Whole electrons as constraints: HBOH⁺ as the B–O bond stretches, (6e, 6o)

The model geometry is linear, with these bond lengths in Å: B–O 1.22; B–H1 1.19; O–H2 0.97. From there B–O is set to r = 1.22, 1.8, 2.1 and 2.4 Å, the pieces moving rigidly. At each point H is the Coulomb Hamiltonian of 6 electrons in the 6 active orbitals of a ¹A₁ CASSCF/def2-SVP solution, with 4 inner orbitals (4 a₁) kept full. This finite model is defined by its integrals in double precision, and its lower bounds say nothing about the continuum.

The active orbitals are rotated to diagonalize their Löwdin population on one side of the bond, A (B and H1), assigned to A if that exceeds ½, and made natural within each side. At 2.4 Å, A has orbitals 1, 2 and 3 of these (C2v labels):
1 (a₁): σ on B; B 2p 61%, B 2s 34%
2 (b₁): B 2pπ
3 (b₂): B 2pπ
4 (b₂): O 2pπ
5 (b₁): O 2pπ
6 (a₁): σ on O; O 2p 74%, O 2s 19%

E(r) is H's lowest singlet eigenvalue, in millihartree (mEh) from −100.465 hartree, and the stretching energy is E(2.4 Å) − E(1.22 Å). Do the density-matrix lower bounds share out fractions of an electron, and what does it buy to forbid that?

Energy bounds are rounded outwards (lower ones down, upper ones up). The gaps and percentages that follow come from the printed numbers.

⟨H⟩ is linear in the one- and two-electron density matrices (the moments), so its minimum under conditions that every state obeys is a lower bound, here certified in interval arithmetic. The minimizing moments are called the optimum. With annihilators a, occupations n = a†a and their total N, ⟨B†B⟩ ≥ 0 for any linear combination B of monomials aa (D), a†a† (Q) or a†a (G). For aaa (T1) or a†aa (T2), the three-electron terms cancel in ⟨B†B + BB†⟩ ≥ 0. The moments are spin-invariant, and obey the sum rules ⟨X(N − 6)⟩ = ⟨XS_z⟩ = 0 for X = 1 or a†a.

A count K, meaning a sum of occupations with integer coefficients, has integer eigenvalues, so ⟨(K − j)(K − j − 1)⟩ ≥ 0 for every whole j. This cut is linear in the moments. It says that if ⟨K⟩ has the fractional part f, then K's variance is at least f(1 − f), where G only asks for 0.

Full CI gives a numerically exact trial state Ψ, and a stretching energy of 404.462 mEh. Each lower bound below is followed by its gap to the trial energy, as a share of that. N_A counts the active electrons on A, and is listed by its mean and variance (rounded and uncertified).
r | E ≤ | N_A in Ψ | E ≥ by DQG | its N_A | E ≥ by DQG+T1+T2 | its N_A
1.22 Å | −0.212 | 2.056, 0.853 | −2.48 (0.56%) | 2.058, 0.843 | −0.475 (0.065%) | 2.057, 0.851
1.8 Å | 202.617 | 1.487, 0.608 | 198.73 (0.96%) | 1.494, 0.591 | 201.900 (0.18%) | 1.489, 0.603
2.1 Å | 318.297 | 1.323, 0.510 | 312.63 (1.4%) | 1.336, 0.487 | 317.177 (0.28%) | 1.326, 0.504
2.4 Å | 404.25 | 1.225, 0.314 | 391.62 (3.1%) | 1.268, 0.256 | 401.06 (0.79%) | 1.246, 0.296
At 2.4 Å neither optimum clearly breaks the cut for N_A, but other counts can still be too sharp.

At 2.4 Å, Ψ has the leading weights |010212⟩ 0.242, |001122⟩ 0.242, |100221⟩ 0.163, |110211⟩ 0.116 (digits are occupations), and the mean occupations 0.43, 0.40, 0.40, 1.60, 1.60, 1.57. The DQG optimum has 0.46, 0.41, 0.41, 1.59, 1.59, 1.56. A search over coefficients 0 and ±1 now adds, at first one at a time, cuts that are violated by over 0.001 (n with no arrow counts both spins). Each line describes the optimum under the cuts above it, only the first few are shown, and a sum marked ≈ was taken before rounding. From DQG, each line's cut is the best of up to six tried.

From DQG, where E ≥ 391.62:
K = n₁ + n₆ has the mean 2.014 and the variance 0.001, below 0.014×0.986 = 0.014 (in Ψ, 2.004 and 0.009). Imposing ⟨(K − 2)(K − 3)⟩ ≥ 0 gives E ≥ 391.96, with 2.7% of the gap closed.

At 1.8 Å, the orbitals are 1 [σ on B, a₁], 2 [B 2pπ, b₁], 3 [B 2pπ, b₂], 4 [O 2pπ, b₁], 5 [O 2pπ, b₂] and 6 [σ on O, a₁], with the first 3 on A. Ψ has the leading weights |100221⟩ 0.216, |110121⟩ 0.140, |101211⟩ 0.140, |010122⟩ 0.10, and the mean occupations 0.72, 0.38, 0.38, 1.62, 1.62, 1.28. The DQG optimum has 0.72, 0.39, 0.39, 1.61, 1.61, 1.28.

From DQG, where E ≥ 198.73:
K = n₁ + n₆ has the mean 2.0024 and the variance 0.0000, below 0.0024×0.9976 = 0.0024 (in Ψ, 2.0020 and 0.0061). Imposing ⟨(K − 2)(K − 3)⟩ ≥ 0 gives E ≥ 198.78, with 1.3% of the gap closed.

The lower bounds after up to 12 such cuts each, with the share of each gap that the cut for N_A alone closes, and that all of them close (– if the search found none violated by over 0.001 at the start, or there was no gap):
r | DQG and cuts | N_A alone | all cuts | DQG+T1+T2 and cuts | N_A alone | all cuts
1.22 Å | −2.48 (0.56%) | – | – | −0.475 (0.065%) | – | –
1.8 Å | 198.78 (0.95%) | – | 1.3% | 201.900 (0.18%) | – | –
2.1 Å | 312.69 (1.4%) | – | 1.1% | 317.177 (0.28%) | – | –
2.4 Å | 391.96 (3.0%) | – | 2.7% | 401.06 (0.79%) | – | –

At 2.4 Å, DQG with cuts (0.4 s, the whole search included) is still looser than DQG+T1+T2 without (0.3 s). In this orbital space the stretching energy is at least 391.62 − (−0.212) = 391.832 mEh by DQG, and at least 401.06 − (−0.212) = 401.272 by DQG+T1+T2.